A metal ion with 21 nuclei, in a field

An electron spin 1/2 has H = 100 Sᶻ + Σ A S·I (model values, MHz) with 1 × ⁵¹V (I = 7/2, A = 40), 2 × ³¹P (I = 1/2, A = 30), 4 × ³¹P (I = 1/2, A = 12), 6 × ¹⁹F (I = 1/2, A = 6), 4 × ¹⁹F (I = 1/2, A = 2) and 4 × ¹⁹F (I = 1/2, A = −10). Bound the lowest energy E at M = Sᶻ + Σ Iᶻ = −8, 0 and 4.

Bounds are rounded outwards (lower ones down, upper ones up), and the pieces' minima and the coefficients in Hψ/ψ are rounded down. Gains and percentages come from the printed bounds.

A star of bonds has no sign problem, so by Perron–Frobenius each group's total spin K is maximal in the lowest state, K = (7/2, 1, 2, 3, 2, 2). Give each a piece A S·K + βSᶻ − μm, with m = Sᶻ + Kᶻ. These sum to H − μM if Σβ = 100 + 5μ, and then E ≥ μM + the sum of their minima. Their lower Breit–Rabi levels are −A/4 − μm − ½√(A²(K+½)² + 2Aβm + β²), or AK/2 ± β/2 − μm in the stretched states m = ±(K+½). With μ = 0, β = (30, 45, 16, 6, 3, 0) gives E ≥ −101.788 − 44.243 − 23.809 − 14.317 − 4.106 − 10.000 = −198.263 at every M.

Barta's bound is E ≥ min Hψ/ψ for any ψ > 0, with the off-diagonal elements made negative. View a group as 2K qubits with n up, and take ψ = Π zⁿ. To the diagonal energy, flip-flops add −Σ|A|z(2K − n)/2 with the electron up, and −Σ|A|n/(2z) with it down.

M = −8. The basis state Sᶻ = −1/2, Kᶻ = (5/2, −1, −2, −3, −2, −2) gives E ≤ −(100 + 40×5/2 − 30×1 − 12×2 − 6×3 − 2×2 + 10×2)/2 = −72. With μ = −5 the minima are:
  A = 40, β = 40, at m = 0: −10 − ½√(160² + 40²) ≥ −92.463
  A = 30, β = 16, at m = 1/2: −7.5 + 2.5 − ½√(45² + 480 + 16²) ≥ −31.273
  A = 12, β = 19, at m = −3/2: −3 − 7.5 − ½√(30² − 684 + 19²) ≥ −22.511
  A = 6, β = 15, at m = −5/2: −1.5 − 12.5 − ½√(21² − 450 + 15²) ≥ −21.349
  A = 2, β = 0, at m = −5/2 (stretched): 2 + 0 − 12.5 ≥ −10.500
  A = −10, β = −15, at m = −5/2 (stretched): −10 + 7.5 − 12.5 ≥ −15.000
So E ≥ −92.463 − 31.273 − 22.511 − 21.349 − 10.500 − 15.000 + 40 = −153.096. With z = (0.87, 0.54, 0.16, 0.075, 0.024, 1), Hψ/ψ is at least:
  electron up, Σn = 5: −211.286 + 37.4n₁ + 23.1n₂ + 6.96n₃ + 3.225n₄ + 1.024n₅, least at (0, 0, 0, 0, 1, 4): −210.262
  electron down, Σn = 6: 48 − 42.989n₁ − 42.778n₂ − 43.5n₃ − 43n₄ − 42.667n₅, least at (0, 0, 4, 2, 0, 0): −212
So E ≥ −212 by Barta. Diagonalizing 616 states certifies [−126.337, −126.336], with ⟨Kᶻ⟩ ≈ (0.17, −0.10, −1.40, −2.76, −1.98, −1.76).

M = 0. The basis state Sᶻ = −1/2, Kᶻ = (7/2, 1, 2, −2, −2, −2) gives E ≤ −(100 + 40×7/2 + 30×1 + 12×2 − 6×2 − 2×2 + 10×2)/2 = −149. With μ = −2.7 the minima are:
  A = 40, β = 23.7, at m = 2: −10 + 5.4 − ½√(160² + 3792 + 23.7²) ≥ −91.136
  A = 30, β = 26, at m = 1/2: −7.5 + 1.35 − ½√(45² + 780 + 26²) ≥ −35.650
  A = 12, β = 18.4, at m = 1/2: −3 + 1.35 − ½√(30² + 220.8 + 18.4²) ≥ −20.751
  A = 6, β = 24.4, at m = −3/2: −1.5 − 4.05 − ½√(21² − 439.2 + 24.4²) ≥ −17.769
  A = 2, β = 3.7, at m = −5/2 (stretched): 2 − 1.85 − 6.75 ≥ −6.600
  A = −10, β = −9.7, at m = −5/2 (stretched): −10 + 4.85 − 6.75 ≥ −11.900
So E ≥ −91.136 − 35.650 − 20.751 − 17.769 − 6.600 − 11.900 = −183.806. With z = (1.3, 1.3, 1.3, 1.3, 1, 1), Hψ/ψ is at least:
  electron up, Σn = 13: −347.6 + 46n₁ + 34.5n₂ + 13.8n₃ + 6.9n₄ + 2n₅, least at (0, 0, 0, 5, 4, 4): −305.1
  electron down, Σn = 14: 48 − 35.385n₁ − 26.539n₂ − 10.616n₃ − 5.308n₄ − 2n₅, least at (7, 2, 4, 1, 0, 0): −300.545
So E ≥ −305.1 by Barta. Diagonalizing 4018 states certifies [−162.79, −162.78], with ⟨Kᶻ⟩ ≈ (3.12, 0.88, 1.51, −1.21, −1.97, −1.91).

M = 4. The basis state Sᶻ = −1/2, Kᶻ = (7/2, 1, 2, 2, −2, −2) gives E ≤ −(100 + 40×7/2 + 30×1 + 12×2 + 6×2 − 2×2 + 10×2)/2 = −161. With μ = −1.8 the minima are:
  A = 40, β = 18, at m = 3: −10 + 5.4 − ½√(160² + 4320 + 18²) ≥ −91.555
  A = 30, β = 40, at m = 1/2: −7.5 + 0.9 − ½√(45² + 1200 + 40²) ≥ −41.332
  A = 12, β = 13, at m = 3/2: −3 + 2.7 − ½√(30² + 468 + 13²) ≥ −19.903
  A = 6, β = 20, at m = 3/2: −1.5 + 2.7 − ½√(21² + 360 + 20²) ≥ −16.128
  A = 2, β = 7, at m = −3/2: −0.5 − 2.7 − ½√(5² − 42 + 7²) ≥ −6.029
  A = −10, β = −7, at m = −5/2 (stretched): −10 + 3.5 − 4.5 ≥ −11.000
So E ≥ −91.555 − 41.332 − 19.903 − 16.128 − 6.029 − 11.000 − 7.2 = −193.147. With z = (1.4, 1.4, 3.2, 7.3, 1, 1), Hψ/ψ is at least:
  electron up, Σn = 17: −518.2 + 48n₁ + 36n₂ + 25.2n₃ + 24.9n₄ + 2n₅, least at (0, 0, 3, 6, 4, 4): −285.2
  electron down, Σn = 18: 48 − 34.286n₁ − 25.715n₂ − 7.875n₃ − 3.411n₄ − 2n₅, least at (7, 2, 4, 5, 0, 0): −291.987
So E ≥ −291.987 by Barta. Diagonalizing 2598 states certifies [−172.875, −172.874], with ⟨Kᶻ⟩ ≈ (3.39, 0.97, 1.91, 2.12, −1.97, −1.96).

Each bound's distance from the upper end of E's enclosure, relative to that end's gain below the basis state. The last two bounds optimize a log ψ that is quadratic in the n's:
M | gain | pieces | Barta | quadratic, lower | quadratic, upper
−8 | 54.336 | 49% | 158% | −127.44 (2.0%) | −126.332 (<0.01%)
0 | 13.78 | 153% | 1033% | −170.29 (54%) | −162.46 (2.3%)
4 | 11.874 | 171% | 1003% | −179.39 (55%) | −172.830 (0.37%)